Ground state of a quantum tree with six Dirichlet ends

The wires are AC, CD, DF, IJ, DO, EO, HO of length 1; AB, CE, EG, FH, FI, AO, HO, IO of length 2. On each, the Hamiltonian is −d²/dx². At an end marked O, ψ = 0. At the vertices A to J, ψ is continuous and its outgoing slopes add up to zero. Bound the lowest level λ₁.

Bounds are rounded outwards (lower ones down, upper ones up), and the tabulated energies are rounded up. Gaps come from the printed bounds.

The total length is 23, and cutting AB, EG or IJ would isolate a part from O, so rearrangement onto an interval with one free end gives λ₁ ≥ π²/2116 ≥ 0.00466.

The torsion function w solves −w″ = 1. Its vertex values, named after the vertices, obey Σ(own − neighbour's)/ℓ = Σℓ/2, summed over a vertex's wires, of lengths ℓ:

4A − B − 2C = 5
−A + B = 2
−2A + 5C − 2D − E = 4
−2C + 6D − 2F = 3
−C + 4E − G = 5
−2D + 4F − H − I = 5
−E + G = 2
−F + 4H = 5
−F + 4I − 2J = 5
−2I + 2J = 1

So (A, B, C, D, E, F, G, H, I, J) = (2174, 2870, 2043, 1491, 1493, 1908, 2189, 912, 1998, 2172)/348.

wire | ℓ | w, with x from the first end | maximum | ∫w | ∫w²
AB | 2 | 1087/174 + 2x − x²/2 | 8.247 at B | 15.16 | 115.6
AC | 1 | 1087/174 + 43x/348 − x²/2 | 6.255 at x = 43/348 | 6.14 | 37.7
CD | 1 | 681/116 − 63x/58 − x²/2 | 5.871 at C | 5.16 | 26.8
CE | 2 | 681/116 + 73x/348 − x²/2 | 5.893 at x = 73/348 | 314/29 | 59.1
DF | 1 | 497/116 + 197x/116 − x²/2 | 159/29 at F | 4.97 | 24.8
EG | 2 | 1493/348 + 2x − x²/2 | 6.290 at G | 11.25 | 64.0
FH | 2 | 159/29 − 25x/58 − x²/2 | 159/29 at F | 8.77 | 39.9
FI | 2 | 159/29 + 131x/116 − x²/2 | 6.120 at x = 131/116 | 11.89 | 70.8
IJ | 1 | 333/58 + x − x²/2 | 181/29 at J | 6.07 | 36.9
AO | 2 | 1087/174 − 739x/348 − x²/2 | 6.247 at A | 6.91 | 30.4
DO | 1 | 497/116 − 439x/116 − x²/2 | 4.284 at D | 2.23 | 6.5
EO | 1 | 1493/348 − 1319x/348 − x²/2 | 4.290 at E | 2.23 | 6.5
HO | 2 | 76/29 − 9x/29 − x²/2 | 76/29 at H | 3.29 | 6.6
HO | 1 | 76/29 − 123x/58 − x²/2 | 76/29 at H | 1.39 | 2.5
IO | 2 | 333/58 − 217x/116 − x²/2 | 5.741 at I | 6.41 | 26.1

For a positive function, the least value of −w″/w is a lower bound (Barta), so λ₁ ≥ 1/max w ≥ 0.1212. As a trial state, w gives λ₁ ≤ ∫w/∫w² ≈ 102.7/554.2, at most 0.1854.

Grounding one more vertex (ψ = 0 there) gives a lowest level of at most λ₂. The new torsion function peaks at 5.820 for A, 6.053 for B, 170/31 for C, 98/15 for D, 7.236 for E, 22/3 for F, 7.840 for G, 97/12 for H, 7.919 for I and 8.052 for J. With C grounded it has A = 7/3, B = 13/3, D = 113/62, E = 7/3, F = 123/31, G = 13/3, H = 139/62, I = 309/62, J = 170/31 and peaks at J, so Barta gives λ₂ ≥ 0.182.

The energy of w is 102.7/554.2 ≈ 0.18531, and its variance is 23/554.2 − 0.18531² ≈ 0.00716. Temple's inequality needs λ₂ above that energy, so 0.182 is of no use with w. Each further step solves −v″ = w and replaces w by v. The table gives its energy and variance, and Temple's bound both with λ₂ ≥ 0.182 and with λ₂ ≥ 0.256, which an exact count of levels proves.

step | upper | variance | lower, with 0.182 | with 0.256 | smaller gap/upper | time so far
1 | 0.1854 | 0.00716 | no bound | 0.0839 | 55% | <1 ms
2 | 0.179104 | 0.0002836 | 0.0811 | 0.1754 | 2.1% | 3 ms
3 | 0.177806 | 8.67×10⁻⁵ | 0.1571 | 0.1766 | 0.68% | 5 ms
4 | 0.177285 | 3.68×10⁻⁵ | 0.16948 | 0.17681 | 0.27% | 8 ms

With the bound on λ₂ at 1.44 times the last energy, this converges slowly. On a wire of length ℓ, a solution of energy k² is fixed by its end values, which allows an exact count. The number of levels below k² is Σ⌊kℓ/π⌋ plus the number of negative Gaussian pivots of the vertex matrix with diagonal Σ cot kℓ and off-diagonals −1/sin kℓ.

Here every kℓ is below π, so only the pivots count.

k | pivots, A to J | count
0.4205 | 4.03, 0.447, 2.39, 4.19, 2.82, 2.36, 0.194, 3.02, 2.69, 0.0019 | 0
0.4206 | 4.02, 0.447, 2.38, 4.19, 2.82, 2.36, 0.193, 3.02, 2.68, −0.0036 | 1

The count alone gives 0.176820 ≤ λ₁ ≤ 0.176905.